CH₃⁸⁺ as an irregular cluster: a two-sided bound from Temple's inequality, with the next level bounded by Sturmians

An electron moves around these fixed nuclei, with positions (x, y, z) in bohr:
  1: charge 6 at (0, 0, 0)
  2: charge 1 at (0.1, −0.03, −0.02)
  3: charge 1 at (0.17, 0.07, −0.01)
  4: charge 1 at (0.21, −0.04, 0)
E is the ground-state energy. In atomic units, without the constant repulsion between the nuclei, H = −∇²/2 + V, where V is the sum over the nuclei of −(charge)/(distance from the nucleus). Write Δ for ∇².
A variational calculation with many Gaussians gives E ≈ −32.686 (computed). It guides the search, but the proof does not rely on it. The task is to bound E from both sides, without a basis set. Proved bounds are rounded outwards at each step, and the window comes from the printed bounds.

Let E₁ be the next level. On these states (H − E)(H − E₁) ≥ 0, as no level lies between. For a trial state with mean ⟨H⟩ < E₁ and variance σ² = ⟨H²⟩ − ⟨H⟩², that gives
  ⟨H⟩ − σ²/(E₁ − ⟨H⟩) ≤ E ≤ ⟨H⟩ (Temple's inequality).
E₁ may be replaced by a proved lower bound that is still above ⟨H⟩, but not by a variational estimate, which is too high. So first bound E₁ from below.

Let T = (k² − ∇²)/2. By the Birman–Schwinger principle, H has as many levels below −k²/2 as −kT⁻¹V has eigenvalues above k. For one nucleus of charge Z, that operator's eigenvalues are Z/n, and its eigenfunctions are the Sturmians of shell n, which are hydrogen-like orbitals that all have the exponent k. Keep the shells n ≤ N on each nucleus, and raise its other eigenvalues to Z/(N + 1). In the inner product ⟨f|T|g⟩, that gives
  −kT⁻¹V ≤ C + F,
where the number C is the sum of Z/(N + 1) over the nuclei, and F is the sum of Z(1/n − 1/(N + 1)) times the projection on each shell that is kept. F has finite rank, so its eigenvalues are those of a small matrix of the Sturmians' overlaps. These are polynomials times exponentials, such as (1 + kR) exp(−kR) for two 1s Sturmians a distance R apart. If C plus F's second largest eigenvalue on these states is at most k, then E₁ ≥ −k²/2. Here are the smallest such k, rounded up, as shells are added:
  N | size of the matrix | C | k | F's two largest eigenvalues | −k²/2, rounded down
  1 | 4 | 4.500 | 4.84 | 4.080, 0.339 | −12
One more step, not shown, raises the bound by less than 5% of its distance from the computed E, so it is not kept. At k = 4.84, the condition was verified in interval arithmetic, which proves E₁ ≥ −12.

Terms that are alike share a coefficient, and are written as sums:
  Σ is over all the nuclei
  Σ_A is over nucleus 1
  Σ_B is over nucleus 2
  Σ_C is over nucleus 3
  Σ_D is over nucleus 4
  Σ_K is over the pair (1, 2), 0.11 apart
  Σ_L is over the pair (2, 3), 0.12 apart
  Σ_M is over the pair (2, 4), 0.11 apart
  Σ_T is over the triple (2, 3, 4)
Inside a sum, a, b and d are the electron's distances from the first, second and third nucleus. So |∇a| = 1 and Δa = 2/a, and c = ∇a·∇b is the cosine of the angle between the directions to the two nuclei. Also r² = x² + y² + z².

Now take ψ = P, with P a combination of Slater-like functions, so that Hψ = VP − ΔP/2. The variance is the mean square of Hψ/ψ − ⟨H⟩, the deviation of the local energy. The tables of regions show where that is large, but do not steer the search. Each round scans a fixed list of functions, with exponents and constants sized from the variational calculation, skipping any that are nearly combinations of those in use. Of the candidates that do not raise ⟨H⟩ too far, it keeps the one that gives the least σ². The others shown are sampled afterwards, favouring a low σ² or ⟨H⟩ but leaving out near-ties with the one kept. These rounds are only computed, and the last state is then treated rigorously.

Using the computed E, draw an exponent at random near 0.9√(−2E), and round it. Start with equal orbitals on all the nuclei, P = Σ(exp(−6.9a)).
Then ⟨H⟩ ≈ −29.2 and σ² ≈ 340. Temple's correction is about 340/17 ≈ 20.

Round 1. The variance comes from these regions:
  region | probability | share of σ² | mean deviation there
  within 0.03 of nucleus 1 | under 0.5% | 19% | −130
  within 0.03 of nucleus 2 | under 0.5% | 8% | 60
  within 0.03 of nucleus 3 | under 0.5% | 12% | 90
  within 0.03 of nucleus 4 | under 0.5% | 13% | 90
  in between | 84% | 48% | −1
  over 0.3 from every nucleus | 16% | under 0.5% | 1.2
Some of the candidates have these Laplacians:
  f = Σ_M(a exp(−6.9b)), Δf = Σ_M((2/a − 13.8a/b + 47.61a − 13.8c) exp(−6.9b)).
  f = Σ_K(exp(−6.9a − 3.45b)), Δf = Σ_K((−13.8/a − 6.9/b + 11.9025(5 + 4c)) exp(−6.9a − 3.45b)).
  f = Σ_A(exp(−6.9a)), Δf = Σ_A((47.61 − 13.8/a) exp(−6.9a)).
  f = Σ_K(exp(−5.52a − 1.38b)), Δf = Σ_K((−11.04/a − 2.76/b + 1.9044(17 + 8c)) exp(−5.52a − 1.38b)).
With the coefficients that minimize σ² for each of the 90 candidates, the results include:
  function | its coefficient | ⟨H⟩ | σ²
  Σ_M(a exp(−6.9b)) | 3.6 | −27.85 | 305
  Σ_K(exp(−6.9a − 3.45b)) | 4.6 | −31.62 | 164
  Σ_A(exp(−6.9a)) | 9.0 | −32.36 | 18.9
  Σ_K(exp(−5.52a − 1.38b)) | 27 | −32.41 | 22.8
Keep Σ_A(exp(−6.9a)). Rounded, P = Σ(exp(−6.9a)) + 9 Σ_A(exp(−6.9a)).
Then ⟨H⟩ ≈ −32.36 and σ² ≈ 19. Temple's correction is about 19/20 ≈ 0.95.

Round 2. The variance comes from these regions:
  region | probability | share of σ² | mean deviation there
  within 0.03 of nucleus 1 | 1% | 4% | 4
  within 0.03 of nucleus 2 | under 0.5% | 3% | −13
  within 0.03 of nucleus 3 | under 0.5% | 2% | 10
  within 0.03 of nucleus 4 | under 0.5% | 5% | 19
  in between | 83% | 71% | −0.8
  over 0.3 from every nucleus | 16% | 15% | 4.1
Some of the candidates have these Laplacians:
  f = Σ_B(a² exp(−6.9a)), Δf = Σ_B((6 − 41.4a + 47.61a²) exp(−6.9a)).
  f = z² exp(−6.9√(0.1 + r²))/(0.1 + r²), Δf = (2/(0.1 + r²) − 48.3z²/((0.1 + r²)√(0.1 + r²)) − 14z²/(0.1 + r²)² + 47.61r²z²/(0.1 + r²)² + 34.5r²z²/((0.1 + r²)²√(0.1 + r²)) + 8r²z²/(0.1 + r²)³) exp(−6.9√(0.1 + r²)).
  f = exp(−6.9√(0.03 + r²)), Δf = (47.61r²/(0.03 + r²) + 6.9r²/((0.03 + r²)√(0.03 + r²)) − 20.7/√(0.03 + r²)) exp(−6.9√(0.03 + r²)).
  f = y exp(−10√(0.1 + r²)), Δf = (100r²y/(0.1 + r²) + 10r²y/((0.1 + r²)√(0.1 + r²)) − 50y/√(0.1 + r²)) exp(−10√(0.1 + r²)).
With the coefficients that minimize σ² for each of the 89 candidates, the results include:
  function | its coefficient | ⟨H⟩ | σ²
  Σ_B(a² exp(−6.9a)) | −15 | −32.58 | 12.7
  z² exp(−6.9√(0.1 + r²))/(0.1 + r²) | −5.2 | −32.41 | 17.9
  exp(−6.9√(0.03 + r²)) | no gain (meaning under about 1%)
  Σ_K(exp(−5.52a − 1.38b)) | 7.8 | −32.40 | 11.5
  Σ_K(exp(−6.9a − 3.45b)) | 2.6 | −32.54 | 11.1
  Σ_T(abd exp(−2.3a − 2.3b − 2.3d)) | −14 | −32.48 | 17.2
  y exp(−10√(0.1 + r²)) | no gain
Keep Σ_K(exp(−6.9a − 3.45b)). Rounded, P = Σ(exp(−6.9a)) + 8 Σ_A(exp(−6.9a)) + 3 Σ_K(exp(−6.9a − 3.45b)).
Then ⟨H⟩ ≈ −32.56 and σ² ≈ 11. Temple's correction is about 11/21 ≈ 0.52.

Round 3. The variance comes from these regions:
  region | probability | share of σ² | mean deviation there
  within 0.03 of nucleus 1 | 1% | 17% | 12
  within 0.03 of nucleus 2 | under 0.5% | 14% | 13
  within 0.03 of nucleus 3 | under 0.5% | 3% | 7
  within 0.03 of nucleus 4 | under 0.5% | 6% | 15
  in between | 84% | 46% | −0.7
  over 0.3 from every nucleus | 15% | 14% | 3.2
Some of the candidates have these Laplacians:
  f = Σ_B(a exp(−10a)), Δf = Σ_B((2/a − 40 + 100a) exp(−10a)).
  f = exp(−6.9√(0.1 + r²)), Δf = (47.61r²/(0.1 + r²) + 6.9r²/((0.1 + r²)√(0.1 + r²)) − 20.7/√(0.1 + r²)) exp(−6.9√(0.1 + r²)).
  f = Σ_C(a exp(−10a)), Δf = Σ_C((2/a − 40 + 100a) exp(−10a)).
  f = Σ_A(a² exp(−20a)), Δf = Σ_A((6 − 120a + 400a²) exp(−20a)).
  f = Σ_B(a exp(−6.9a)), Δf = Σ_B((2/a − 27.6 + 47.61a) exp(−6.9a)).
  f = y² exp(−6.9√(0.1 + r²))/(0.1 + r²), Δf = (2/(0.1 + r²) − 48.3y²/((0.1 + r²)√(0.1 + r²)) − 14y²/(0.1 + r²)² + 47.61r²y²/(0.1 + r²)² + 34.5r²y²/((0.1 + r²)²√(0.1 + r²)) + 8r²y²/(0.1 + r²)³) exp(−6.9√(0.1 + r²)).
With the coefficients that minimize σ² for each of the 88 candidates, the results include:
  function | its coefficient | ⟨H⟩ | σ²
  Σ_B(a exp(−10a)) | 9.0 | −32.60 | 6.18
  exp(−6.9√(0.1 + r²)) | 2.2 | −32.51 | 10.6
  Σ_C(a exp(−10a)) | 2.2 | −32.54 | 10.4
  Σ_B(a² exp(−6.9a)) | −10 | −32.64 | 8.76
  Σ_A(a² exp(−20a)) | 150 | −32.57 | 7.96
  Σ_B(a exp(−6.9a)) | 2.9 | −32.50 | 10.4
  y² exp(−6.9√(0.1 + r²))/(0.1 + r²) | −3.0 | −32.56 | 10.8
Keep Σ_B(a exp(−10a)). Rounded, P = Σ(exp(−6.9a)) + 7 Σ_A(exp(−6.9a)) + 5 Σ_K(exp(−6.9a − 3.45b)) + 9 Σ_B(a exp(−10a)).
Then ⟨H⟩ ≈ −32.60 and σ² ≈ 6.2. Temple's correction is about 6.2/21 ≈ 0.30.

Round 4. The variance comes from these regions:
  region | probability | share of σ² | mean deviation there
  within 0.03 of nucleus 1 | 1% | 12% | 7
  within 0.03 of nucleus 2 | under 0.5% | 4% | −3
  within 0.03 of nucleus 3 | under 0.5% | 3% | 4
  within 0.03 of nucleus 4 | under 0.5% | 7% | 12
  in between | 85% | 60% | −0.5
  over 0.3 from every nucleus | 14% | 14% | 2.4
Some of the candidates have these Laplacians:
  f = Σ_K(exp(−3.45a − 6.9b)), Δf = Σ_K((−6.9/a − 13.8/b + 11.9025(5 + 4c)) exp(−3.45a − 6.9b)).
  f = Σ_L(a exp(−6.9b)), Δf = Σ_L((2/a − 13.8a/b + 47.61a − 13.8c) exp(−6.9b)).
  f = Σ_L(a² exp(−6.9b)), Δf = Σ_L((6 − 13.8a²/b + 47.61a² − 27.6ac) exp(−6.9b)).
  f = Σ_K(a² exp(−6.9b)), Δf = Σ_K((6 − 13.8a²/b + 47.61a² − 27.6ac) exp(−6.9b)).
With the coefficients that minimize σ² for each of the 87 candidates, the results include:
  function | its coefficient | ⟨H⟩ | σ²
  Σ_K(exp(−3.45a − 6.9b)) | 1.8 | −32.60 | 4.63
  exp(−6.9√(0.03 + r²)) | 1.6 | −32.60 | 5.12
  Σ_M(a exp(−6.9b)) | −3.2 | −32.65 | 3.46
  Σ_L(a exp(−6.9b)) | −2.2 | −32.62 | 4.92
  Σ_A(a² exp(−20a)) | 110 | −32.63 | 4.34
  Σ_L(a² exp(−6.9b)) | −6.3 | −32.64 | 4.79
  Σ_K(a² exp(−6.9b)) | −6.7 | −32.66 | 5.00
Keep Σ_M(a exp(−6.9b)). Rounded, P = Σ(exp(−6.9a)) + 6.5 Σ_A(exp(−6.9a)) + 4 Σ_K(exp(−6.9a − 3.45b)) + 9 Σ_B(a exp(−10a)) − 3 Σ_M(a exp(−6.9b)).
Then ⟨H⟩ ≈ −32.65 and σ² ≈ 3.5. Temple's correction is about 3.5/21 ≈ 0.17.

Round 5. The variance comes from these regions:
  region | probability | share of σ² | mean deviation there
  within 0.03 of nucleus 1 | 1% | 12% | 5
  within 0.03 of nucleus 2 | under 0.5% | 4% | 1
  within 0.03 of nucleus 3 | under 0.5% | 13% | 10
  within 0.03 of nucleus 4 | under 0.5% | 1% | 3.7
  in between | 86% | 57% | −0.3
  over 0.3 from every nucleus | 13% | 13% | 1.5
Some of the candidates have these Laplacians:
  f = r² exp(−6.9√(0.03 + r²)), Δf = (6 + 47.61r⁴/(0.03 + r²) + 6.9r⁴/((0.03 + r²)√(0.03 + r²)) − 48.3r²/√(0.03 + r²)) exp(−6.9√(0.03 + r²)).
  f = Σ_K(exp(−6.9b)/(0.2 + a)), Δf = Σ_K((−13.8/(b(0.2 + a)) + 47.61/(0.2 + a) − 2/(a(0.2 + a)²) + 13.8c/(0.2 + a)² + 2/(0.2 + a)³) exp(−6.9b)).
  f = Σ_B(exp(−20a)), Δf = Σ_B((400 − 40/a) exp(−20a)).
  f = Σ_K((a − b) exp(−6.9a)), Δf = Σ_K((2/a − 13.8(a − b)/a − 2/b + 13.8(c − 1) + 47.61(a − b)) exp(−6.9a)).
  f = Σ_M((a² − b²) exp(−20a)), Δf = Σ_M((−120a + 40b²/a + 400a² − 400b² + 80bc) exp(−20a)).
With the coefficients that minimize σ² for each of the 86 candidates, the results include:
  function | its coefficient | ⟨H⟩ | σ²
  r² exp(−6.9√(0.03 + r²)) | −5.3 | −32.666 | 3.06
  Σ_K(exp(−6.9b)/(0.2 + a)) | 0.15 | −32.641 | 3.20
  Σ_A(a² exp(−20a)) | 71 | −32.652 | 2.64
  Σ_B(exp(−20a)) | 0.45 | −32.644 | 2.75
  Σ_K((a − b) exp(−6.9a)) | 2.2 | −32.638 | 2.99
  Σ_M((a² − b²) exp(−20a)) | −7.1 | −32.647 | 3.33
Keep Σ_A(a² exp(−20a)). Rounded, P = Σ(exp(−6.9a)) + 7 Σ_A(exp(−6.9a)) + 4.3 Σ_K(exp(−6.9a − 3.45b)) + 9 Σ_B(a exp(−10a)) − 3 Σ_M(a exp(−6.9b)) + 70 Σ_A(a² exp(−20a)).
Then ⟨H⟩ ≈ −32.65 and σ² ≈ 2.7. Temple's correction is about 2.7/21 ≈ 0.13.

Round 6. The variance comes from these regions:
  region | probability | share of σ² | mean deviation there
  within 0.03 of nucleus 1 | 1% | 8% | −1
  within 0.03 of nucleus 2 | under 0.5% | 5% | 1
  within 0.03 of nucleus 3 | under 0.5% | 11% | 8
  over 0.3 from every nucleus | 13% | 13% | 1.3
  elsewhere | 86% | 63% | −0.2
Some of the candidates have these Laplacians:
  f = Σ_D(a² exp(−6.9a)), Δf = Σ_D((6 − 41.4a + 47.61a²) exp(−6.9a)).
  f = Σ_C(a exp(−20a)), Δf = Σ_C((2/a − 80 + 400a) exp(−20a)).
  f = Σ_L(ab exp(−3.45a − 3.45b)), Δf = Σ_L((2a/b + 2b/a − 6.9a(2 + c) − 6.9b(2 + c) + 2c + 23.805ab(1 + c)) exp(−3.45a − 3.45b)).
  f = Σ_L(exp(−6.9a)/(0.5 + b)), Δf = Σ_L((−13.8/(a(0.5 + b)) + 47.61/(0.5 + b) − 2/(b(0.5 + b)²) + 13.8c/(0.5 + b)² + 2/(0.5 + b)³) exp(−6.9a)).
  f = y exp(−6.9√(0.03 + r²))/(0.03 + r²), Δf = (−34.5y/((0.03 + r²)√(0.03 + r²)) − 10y/(0.03 + r²)² + 47.61r²y/(0.03 + r²)² + 34.5r²y/((0.03 + r²)²√(0.03 + r²)) + 8r²y/(0.03 + r²)³) exp(−6.9√(0.03 + r²)).
With the coefficients that minimize σ² for each of the 85 candidates, the results include:
  function | its coefficient | ⟨H⟩ | σ²
  Σ_D(a² exp(−6.9a)) | −2.1 | −32.657 | 2.55
  Σ_M((a² − b²) exp(−20a)) | no gain
  Σ_C(a exp(−20a)) | 2.3 | −32.654 | 2.30
  r² exp(−6.9√(0.03 + r²)) | −5.0 | −32.666 | 2.33
  Σ_L(ab exp(−3.45a − 3.45b)) | −2.7 | −32.660 | 2.53
  Σ_L(exp(−6.9a)/(0.5 + b)) | 0.28 | −32.647 | 2.46
  y exp(−6.9√(0.03 + r²))/(0.03 + r²) | 0.18 | −32.660 | 2.20
Keep y exp(−6.9√(0.03 + r²))/(0.03 + r²). Rounded, P = Σ(exp(−6.9a)) + 7 Σ_A(exp(−6.9a)) + 4.5 Σ_K(exp(−6.9a − 3.45b)) + 9 Σ_B(a exp(−10a)) − 3 Σ_M(a exp(−6.9b)) + 70 Σ_A(a² exp(−20a)) + 0.2y exp(−6.9√(0.03 + r²))/(0.03 + r²).
Then ⟨H⟩ ≈ −32.66 and σ² ≈ 2.3. Temple's correction is about 2.3/21 ≈ 0.11.
One more round still finds a gain, but only six rounds were planned, so stop here.

For the last state kept, integration with interval arithmetic on boxes, with separate bounds at the nuclei and far away, gives −32.668 ≤ ⟨H⟩ ≤ −32.651 and σ² ≤ 2.28. Temple's correction is at most 2.28/20.6 ≤ 0.111, which proves −32.779 ≤ E ≤ −32.651, a window of 0.13.